Electron capture from hydrogen (n = 4) into Li²⁺ (n = 10)

An electron in ℝ³ has H = −½Δ − 3/r_A − 1/r_B in atomic units, with A and B fixed R apart. In ξ = (r_A+r_B)/R and η = (r_B−r_A)/R, the level 11nδ of LiH³⁺ has axial angular momentum m = 2, no node in ξ and 8 nodes in η, and 12oδ has one more in η (the names are those of the united atom). How close do their energies E come for 100 ≤ R ≤ 150?

Bounds are rounded outwards (lower ones down, upper ones up). Percentages and the tables' bounds on the gap come from the printed numbers.

A's n = 10 parabolic state with n₁ = 0, n₂ = 7 has E ≈ −0.04500 − 1/R − 35/R² − 3250/(3R³), and B's n = 4 state with n₂ = 1 has E ≈ −1/32 − 3/R − 18/R² + 216/R³. To order 1/R these uncertified curves meet at 2/(11/800) = 145, and with all their terms at 130. Their combinations have 7 + 1 = 8 or 9 nodes in η.

With E = −2p²/R², 2r_Ar_B(H−E) is the sum of X = −∂(ξ²−1)∂ + 4/(ξ²−1) + p²(ξ²−1) − 4Rξ on ξ > 1 and Y = −∂(1−η²)∂ + 4/(1−η²) + p²(1−η²) − 2Rη on |η| < 1. Both levels use X's lowest eigenvalue α, with Y's ninth or tenth β. Those never coincide, so 11nδ and 12oδ can't cross. As α + β grows with p and vanishes at a level, the level is above a trial energy exactly when α + β > 0 there. On Laguerre and Legendre series, X and Y are diagonal plus a sum of squares. Dropping the squares beyond a cut gives exact floors under α and β, and zeroing the coefficients beyond it gives ceilings.
At R = 129.39 and p = 21.565, 11nδ has α ≤ −425.408 and β ≤ 425.393, so α + β ≤ −0.015, and 12oδ has α ≥ −425.41 and β ≥ 425.42, so α + β ≥ 0.01. In Y, 465.0(1−η²) − 258.8η crests at η = −0.28 with the value 501.0, 75.6 above 11nδ's β ≈ 425.4, so the electron has to tunnel from B to A.

At 129.39, cuts at N Laguerre and L Legendre terms give:
N | L | 11nδ | 12oδ | apart by at least | time
2 | 21 | [−0.0817, −0.0554] | [−0.0797, −0.0520] | overlap | 10 ms
3 | 24 | [−0.0578, −0.0555] | [−0.0557, −0.0546] | overlap | 10 ms
3 | 27 | [−0.05595, −0.05555] | [−0.05561, −0.05548] | overlap | 20 ms
3 | 30 | [−0.055602, −0.055556] | [−0.055589, −0.055549] | overlap | 20 ms
4 | 33 | [−0.05555888, −0.05555843] | [−0.05555254, −0.05555209] | 0.00000589 | 20 ms
5 | 33 | [−0.05555851, −0.05555845] | [−0.05555216, −0.05555211] | 0.00000629 | 20 ms

From 100 to 150 the two trade places. The last column has each one's probability (uncertified) of being on B's side of the crest in Y's potential.
R | 11nδ | 12oδ | gap ≤ | on B
100 | [−0.0634, −0.0633] | [−0.0606, −0.0605] | 0.0029 | 0.98, 0.05
129.2 | [−0.055594, −0.055593] | [−0.055577, −0.055576] | 1.8×10⁻⁵ | 0.96, 0.04
129.35 | [−0.0555652, −0.0555651] | [−0.0555580, −0.0555579] | 7.3×10⁻⁶ | 0.73, 0.27
129.39 | [−0.055558465, −0.055558464] | [−0.055552122, −0.055552121] | 6.35×10⁻⁶ | 0.49, 0.51
129.45 | [−0.0555501, −0.0555500] | [−0.0555419, −0.0555418] | 8.3×10⁻⁶ | 0.18, 0.82
129.55 | [−0.055538, −0.055537] | [−0.055523, −0.055522] | 1.6×10⁻⁵ | 0.04, 0.96
150 | [−0.0537, −0.0536] | [−0.0521, −0.0520] | 0.0017 | <0.01, >0.99

A table says nothing between its rows, but the product RE falls as R grows, by the virial theorem. So on a stretch [x, y] the gap is at least (y × 12oδ's floor at y − x × 11nδ's ceiling at x)/y. For instance,
on [145.5, 150], (145.5×0.054 − 150×0.0521)/150 ≥ 0.000280;
on [142, 145.5], (142×0.0543 − 145.5×0.0528)/145.5 ≥ 0.000193;
on [139.3, 142], (139.3×0.0545 − 142×0.0533)/142 ≥ 0.000163;
on [129.3956, 129.4025], (129.3956×0.0555576 − 129.4025×0.0555502)/129.4025 ≥ 4.43×10⁻⁶;
on [129.3888, 129.3956], (129.3888×0.0555586 − 129.3956×0.0555513)/129.3956 ≥ 4.38×10⁻⁶;
on [129.382, 129.3888], (129.382×0.0555597 − 129.3888×0.0555524)/129.3888 ≥ 4.38×10⁻⁶;
on [104.8, 110.1], (104.8×0.0617 − 110.1×0.0584)/110.1 ≥ 0.000329;
on [100, 104.8], (100×0.0633 − 104.8×0.0595)/104.8 ≥ 0.000900.
68 stretches prove a gap of at least 4.00×10⁻⁶, 104 stretches (2.6 s) prove 5.80×10⁻⁶, and 194 stretches (4.9 s) prove 6.25×10⁻⁶. So the least gap is in [6.25×10⁻⁶, 6.35×10⁻⁶], which fixes it to 1.6%; its top end is 0.020% of hydrogen's n = 4 binding energy.

The slopes of the two series differ by 2/R² − 34/R³ − 3898/R⁴ = 9.03×10⁻⁵ at R = 129. With that, Landau–Zener theory (no bound) gives even odds of capture in one passage at the radial speed π(6.35×10⁻⁶)²/(2 ln 2 × 9.03×10⁻⁵) = 1.0×10⁻⁶.